Zero-range trimers of two identical ⁵²Cr bosons and one ⁴⁰K atom

Two identical ⁵²Cr bosons and one ⁴⁰K atom are at rest in the continuum, with orbital angular momentum L = 0. Units are such that ħ²/2m = 10/13 and 1. The ⁵²Cr–⁴⁰K and ⁵²Cr–⁵²Cr pairs have zero-range s-wave forces, which act only while the third particle's wave number q is below Λ = 1. The scattering length is a₁ = −30, −100, −3000, ∞, 5000, 300 or 10 for the first, with a₂ = ∞. Enclose the trimers' energies E = −B.

Bounds and ranges are rounded outwards (lower ends down, upper ends up), with λ and each entry of Schur's maximum rounded up. Percentage excesses and successive ratios come from the printed bounds.

Counting levels. Below the dimer threshold, the number of levels under −B equals the number of eigenvalues above 1 of the Skorniakov–Ter-Martirosian kernel K(q, q′) on 0 < q < Λ (Birman–Schwinger). With k = ħ²/2m, a pair ij and its spectator l have kinetic energy κp² + νq², where κ = kᵢ + kⱼ and ν = kₗ + kᵢkⱼ/κ, and d(q) is the pair's inverse scattering amplitude. Passing a particle k from a pair κ to a pair κ′ contributes w/(π sin φ) times the Legendre function Q₀(z) = artanh(1/z), where sin φ = k/√(κκ′) and w counts the exchanges:
⁵²Cr–⁴⁰K has κ = 23/13 and ν ≈ 1.204, so d₁(q) = √(0.6805q² + (13/23)B) − 1/a₁;
⁵²Cr–⁵²Cr has κ = 20/13 and ν = 18/13, so d₂(q) = √((9/10)q² + (13/20)B) − 1/a₂;
w = 1 and sin φ ≈ 0.5652 give K₁₁ ≈ 0.5632 Q₀[((23/13)q² + (23/13)q′² + B)/(2qq′)]/√(d₁(q) d₁(q′));
w = √2 and sin φ ≈ 0.4663 give K₁₂ ≈ 0.9655 Q₀[((20/13)q² + (23/13)q′² + B)/((20/13)qq′)]/√(d₁(q) d₂(q′)).
K is symmetric, and its other blocks vanish. These decimals are rounded, and everything is calculated from the unrounded κ, ν and sin φ.

Scale invariance. At B = 1/a = 0 and without the cut-off, each block multiplies q^(is − 1/2) by 2w sinh(φs)/[s sin 2φ cosh(πs/2)], with q measured in units of √κ. At s = 0 these form the matrix [1.2883, 1.6631; 1.6631, 0], whose top eigenvalue is at most λ = 2.428. It falls to 1 at s₀ ∈ [1.00987, 1.00988], so when every a is infinite there is an Efimov tower, with energy ratios tending to exp(2π/s₀) ≈ 503.6. Since Q₀ is positive and falls as B grows, Schur's test rules out levels below −B if d(q) ≥ λq√(ν/κ) for all q < Λ. Take a₁ = 10, where the threshold is at B ≈ 0.01769. The worst q is Λ, so B ≤ max of κ(λΛ√(ν/κ) + 1/a)² − νΛ², that is of 6.63 and 6.78.

Sharper tests. A trace of K² or K⁴ below 1 also excludes levels. For two-sided bounds, K is interpolated at n Gauss points on each of about 5 panels (more at shallower depths). Analyticity bounds the error in the Hilbert–Schmidt norm by a δ ∝ 3⁻ⁿ, and no eigenvalue moves by more. For the lowest level:
test | B ≥ | B ≤ | its excess over the best lower bound | time
Schur's test | – | 6.78 | 6301% | <0.01 s
tr K² < 1 | – | 0.136 | 28% | 0.06 s
tr K⁴ < 1 | – | 0.10825 | 2.2% | 0.05 s
n = 7, δ ≈ 0.055 | 0.087 | 0.13 | 23% | 0.08 s
n = 10, δ ≈ 0.0020 | 0.105 | 0.107 | 1.0% | 0.07 s
n = 14, δ ≈ 2.5×10⁻⁵ | 0.10591 | 0.10594 | 0.016% | 0.1 s
n = 19, δ ≈ 1.0×10⁻⁷ | 0.1059229 | 0.1059232 | 0.00028% | 0.1 s
At that level K's largest eigenvalues in size are about 1.000, −0.424, 0.161, −0.064 and 0.026; all but the 1 are slack in the traces. The leading eigenvector is 70% ⁵²Cr–⁴⁰K and 30% ⁵²Cr–⁵²Cr. As the depth below threshold shrinks, the three highest eigenvalues rise (uncertified; the trace runs over all, unrounded):
depth | first | second | third | tr K²
9 | 0.0281 | 6.1×10⁻⁵ | 1.7×10⁻⁷ | 0.0009551
0.9 | 0.3142 | 0.0130 | 0.00062 | 0.1189
0.09 | 0.9938 | 0.1585 | 0.0253 | 1.195
0.009 | 1.656 | 0.4444 | 0.1072 | 3.364
0.0009 | 2.140 | 0.6631 | 0.1766 | 5.561
9×10⁻⁶ | 2.507 | 0.7989 | 0.2183 | 7.503

The spectrum, with n = 19 (14 for the last column) and up to five levels. Depths are measured from the threshold.
a₁ | threshold B | depths of the levels | any other is shallower than
−30 | 0 | [0.04099, 0.04100] | 1×10⁻⁹
−100 | 0 | [0.04999, 0.05000] | 1×10⁻⁹
−3000 | 0 | [0.05400, 0.05401]; [9.883×10⁻⁵, 9.884×10⁻⁵]; [1.837×10⁻⁸, 1.838×10⁻⁸] | 1×10⁻⁹
∞ | 0 | [0.054149, 0.054150]; [0.00010526, 0.00010528]; [2.0903×10⁻⁷, 2.0905×10⁻⁷] | 1×10⁻⁹
5000 | 7.077×10⁻⁸ | [0.05423, 0.05424]; [0.0001091, 0.0001092]; [3.538×10⁻⁷, 3.539×10⁻⁷] | 1×10⁻⁹
300 | 1.966×10⁻⁵ | [0.05555, 0.05556]; [0.0001620, 0.0001621] | 2×10⁻⁹
10 | 0.01769 | [0.08823, 0.08824] | 2×10⁻⁶
At a = ∞ successive ratios lie in [514.3, 514.5] and [503.5, 503.7], against the limit of about 503.6.